Bounds on ground-state correlations in the t–J model on the triangular lattice at n = 3/5

Spin-½ electrons move on an infinite two-dimensional lattice, and the operators c are projected so that no site is doubly occupied. The bond vectors, in the lattice basis, are (1,0), (0,1), (1,1). Each site has six bonds.

  H = Σ_bonds [−t T_ij + J(S_i·S_j − (1/4) n_i n_j)],

with T_ij = Σ_σ (c†_iσ c_jσ + h.c.), n_i = n_i↑ + n_i↓ and S_i the spin at i. Here t = −1 and J = 0.3. There are n = 3/5 electrons per site, and e is the ground-state energy per site. What can be proved about ⟨n(00) n(01)⟩ and ⟨S(00)·S(01)⟩ and about other local means, in any ground state averaged over the translations and point symmetries of H? Sites are named by position, so 10 is the site at (1,0).

Bounds and proved ranges are rounded outwards (lower ends down, upper ends up), and a tiny safety margin can shift even round values. Percentages and ratios come from the printed numbers.

Averaging also over spin rotations changes none of the means bounded here. The state's expectation values (moments) have the given density, and obey four more kinds of constraint. Minimizing and maximizing a mean over all symmetric moments that do so is a semidefinite program, whose dual certifies the range.

Positivity: ⟨O†O⟩ ≥ 0 for every O on one bond, and for all linear combinations of the following. Operators are taken from windows: those of radius 0 to 3, counted in bonds, around the sites 00 01 11 hold 3, 12, 27 and 48 sites. The largest supplies c_i. That of radius 1 supplies S_i; n_i; c†_i c_j; c_i c_j; ñ_i c_j; S_i c_j; S_i S_j. Here a pair i, j is a bond; ñ_i = n_i − 2/3. Adjoints and all spin components are included. Positivity is also imposed for all O on the sites 00 01 02 11 12. These involve 614 moments and give e ≥ −1.195.

Energy: a ground state lies below every trial state. Uncorrelated sites, filled at random, have energy −0.081. A Fermi sea with one fixed spin direction on each site (a net spin of 0.30 per site) gives e ≤ −1.032. Separate strips holding 5/6 of the bonds, in matrix-product states of bond dimension 50, give e ≤ −0.936. So the moments' energy is held below −1.032.

Stationarity: ⟨[H, O]⟩ = 0 for every number-conserving O. A search among O of low degree gave two independent equations with no new moments.

Stability: the state is a ground state of H − μN for some chemical potential μ, so ⟨O†[H − μN, O]⟩ ≥ 0. This is imposed for linear combinations of one-site operators from the window of radius 1. Since μ is unknown, they have to conserve N. For Hermitian O it is the sum rule ⟨[O, [H, O]]⟩ ≥ 0:
  O = n(00) gives −6⟨T(00,01)⟩ ≥ 0;
  O = Sᶻ(00) gives −1.5⟨T(00,01)⟩ − 1.2⟨S(00)·S(01)⟩ ≥ 0.

The table has the proved ranges as constraints are added, and then as some are weakened again.
constraints | ⟨n(00) n(01)⟩ | ⟨S(00)·S(01)⟩ | seconds
single bonds and energy | 0.199 to 0.504 | −0.378 to 0.108 | <0.1
positivity and energy | 0.284 to 0.393 | −0.112 to 0.094 | 10
+ stationarity | 0.284 to 0.393 | −0.112 to 0.094 | 11
+ stability | 0.284 to 0.393 | −0.112 to 0.094 | 10
no energy ceiling | 0.266 to 0.601 | −0.130 to 0.136 | 7
no energy ceiling and no stability | 0.266 to 0.601 | −0.130 to 0.151 | 6
For ⟨n(00) n(01)⟩, stationarity leaves the range as it is. With no ceiling it is 3.1 times as wide. For ⟨S(00)·S(01)⟩, stationarity leaves the range as it is. With no ceiling it is 1.3 times as wide, and there stability cuts 5.3% of the range.

With all constraints, the proved ranges are these, beside uncertified values.
mean | bonds apart | proved range | best trial state
⟨T(00,01)⟩ | 1 | −0.386 to −0.285 | −0.344
⟨T(01,10)⟩ | 2 | −0.102 to 0.335 | 0.050
⟨T(00,20)⟩ | 2 | −0.228 to 0.335 | 0.099
⟨S(00)·S(01)⟩ | 1 | −0.112 to 0.094 | 0.083
⟨S(01)·S(10)⟩ | 2 | −0.186 to 0.116 | 0.090
⟨S(00)·S(20)⟩ | 2 | −0.196 to 0.120 | 0.089
⟨n(00) n(01)⟩ | 1 | 0.284 to 0.393 | 0.330
⟨n(01) n(10)⟩ | 2 | 0.287 to 0.473 | 0.359
⟨n(00) n(20)⟩ | 2 | 0.277 to 0.481 | 0.358

The sign of the spin correlation is left open for ⟨S(00)·S(01)⟩, ⟨S(01)·S(10)⟩ and ⟨S(00)·S(20)⟩. The energy itself is known to 17% of the 0.951 gained over the uncorrelated sites: −1.195 ≤ e ≤ −1.032.